Classical Heisenberg spins on the stretched diamond lattice, with J₁, J₂ and J₄

The infinite stretched diamond lattice has sites (0,0,0), (1,1,1), repeated with periods (2,2,0), (2,−2,0) and (2,0,2), with metric R² = x² + y² + 3z². Each site has a classical unit vector S in three dimensions, and H = Σ J Sᵢ·Sⱼ, counting each pair once, with couplings labelled by symmetry class.

class | R² | example | pairs per site
1 | 5 | (0,0,0) to (1,1,1) | 2
2 | 8 | (0,0,0) to (2,2,0) | 2
4 | 16 | (0,0,0) to (2,0,2), Δz = ±2 | 4

Bound the ground-state energy per site, E₀, for (J₁, J₂, J₄) = (−4, 3, 1), (−20, 2, 5), (−10, 3, 2) and (−12, 2, 5).

Decimal bounds are rounded outwards (lower ones down, upper ones up). Gaps come from the printed bounds.

The Luttinger–Tisza method relaxes |S| = 1 on every site to ⟨|S|²⟩ = 1 on average. The energy is then a quadratic form in Fourier modes, so E₀ ≥ min λ(k), where λ is the lowest eigenvalue of Λ = ½ Σ J e^(ik·r), summed over the separations r from one sublattice to another. Here k·r = ux + vy + wz, and the sublattices are those of (0,0,0) and (1,1,1). The nonzero upper entries are
Λ₁₁ = Λ₂₂ = 2J₂ cos 2u cos 2v + 2J₄(cos 2u cos 2w + cos 2v cos 2w)
Λ₁₂ = 2J₁(cos u cos v cos w − i sin u sin v sin w)

Symmetric points of the zone, with some exact eigenvalues, are:
k₁ = (0°, 0°, 0°): 2J₂ + 4J₄ − 2J₁, 2J₁ + 2J₂ + 4J₄
k₂ = (90°, 0°, 0°): −2J₂ (×2)
k₃ = (0°, 0°, 90°): 2J₂ − 4J₄ (×2)
k₄ = (90°, 0°, 45°): −2J₂ (×2)
k₅ = (45°, 45°, 45°): −J₁, J₁

For (−4, 3, 1), in terms of each class's mean C = ⟨Sᵢ·Sⱼ⟩, the energy per site is E = −8C₁ + 6C₂ + 4C₄ ≥ −18. A squared sum of the spins a, b, c, … of a cluster is never negative, and averaging it over the cluster's symmetry images constrains these means. Brackets give the classes of its pairs. Elaborate squares can do better than simple ones, but are listed only where they match the best bound from λ.
On the triangle a (0,0,0), b (2,2,0), c (1,1,1) [ac, bc in class 1; ab in 2], L₁ = ⟨|2a + 2b − c|²⟩ = 9 − 8C₁ + 8C₂ ≥ 0.
On the 5-site cluster a (0,0,0), b (2,2,0), c (1,1,1), d (2,0,2), e (0,2,2) [ac, bc, cd, ce in 1; ab, de in 2; ad, ae, bd, be in 4], L₂ = ⟨|a + b − c + d + e|²⟩ = 5 − 8C₁ + 4C₂ + 8C₄ ≥ 0. So E + 7 = (1/2)L₁ + (1/2)L₂ ≥ 0.
In floating point, λ = 2, −6, 2, −6, −4 at the symmetric points. The least found is −7, at k = (75.5°, 0°, 0°).
Coplanar spins at azimuth k·r + φ on the site at r (one φ for each sublattice), with k = (75.5°, 0°, 0°), φ = (0°, 0°), all at polar angle 90° (as whenever none is given), have C = (0.2503800, −0.8746197, 0.0626901) and E ≤ −6.9999. So −7 ≤ E₀ ≤ −6.9999. Relative to the size of the upper bound, the gaps were 157% (bonds) and 0.0014% (squares, at the level of rounding). The lower bound used only ⟨|S|²⟩ = 1, so it holds for every mode. The uniform mode has eigenvalue 2, so at magnetization M, E ≥ −7 + 9M², and a field h ≥ 18, which adds −hM, saturates the spins.

For (−20, 2, 5), E = −40C₁ + 4C₂ + 20C₄ ≥ −64.
On the tetrahedron a (0,0,0), b (2,2,0), c (1,1,1), d (2,0,2) [ac, bc, cd in 1; ab in 2; ad, bd in 4], ⟨|a + b − 2c + 2d|²⟩ = 10 − 16C₁ + 2C₂ + 8C₄, so L₃ = 5 − 8C₁ + C₂ + 4C₄ ≥ 0. So E + 26 = 5L₃ + (1 − C₂) ≥ 0.
Here λ = −16, −4, −16, −4, −20 at the symmetric points. The least found is −26, at k = (0°, 0°, 60°).
Coplanar spins with k = (0°, 0°, 60°), φ = (0°, 0°) have C = (1/2, 1, −1/2) and E = −26. So E₀ = −26. The gaps were 146% (bonds) and 0 (squares).

For (−10, 3, 2), E = −20C₁ + 6C₂ + 8C₄ ≥ −34.
On the sites of L₁, L₄ = ⟨|a + b − c|²⟩ = 3 − 4C₁ + 2C₂ ≥ 0.
On the sites of L₂, ⟨|a + b − 2c + d + e|²⟩ = 8 − 16C₁ + 4C₂ + 8C₄, so L₅ = 2 − 4C₁ + C₂ + 2C₄ ≥ 0. So E + 11 = L₄ + 4L₅ ≥ 0.
Here λ = −6, −6, −2, −6, −10 at the symmetric points. The least found is −11, at k = (60°, 0°, 0°).
Coplanar spins with k = (60°, 0°, 0°), φ = (0°, 0°) have C = (1/2, −1/2, 1/4) and E = −11. So E₀ = −11. The gaps were 209% (bonds) and 0 (squares).

For (−12, 2, 5), E = −24C₁ + 4C₂ + 20C₄ ≥ −48. Better, E + 20 = 2L₂ + L₃ + 5(1 − C₂) ≥ 0.
Here λ = 0, −4, −16, −4, −12 at the symmetric points. The least found is −98/5, at k = (0°, 0°, 72.5°). A grid of N steps along each reciprocal period misses at most B(2π/N)²/8, where B sums bounds on Λ's second derivatives in those phases. With B = 59, the grids N = 8, 64, 8192 (refined only where needed, in interval arithmetic) have the least λ = −19.3265, −19.5962, −19.6000, and so prove E₀ ≥ −23.9, −19.668, −19.6001, in 0.2 s.
Coplanar spins with k = (0°, 0°, 72.5°), φ = (0°, 0°) have C = (0.300706, 1, −0.819152) and E ≤ −19.5999. So −19.6001 ≤ E₀ ≤ −19.5999. The gaps were 145% (bonds), 2.0% (squares) and 0.0010% (Luttinger–Tisza, all from the grid and rounding).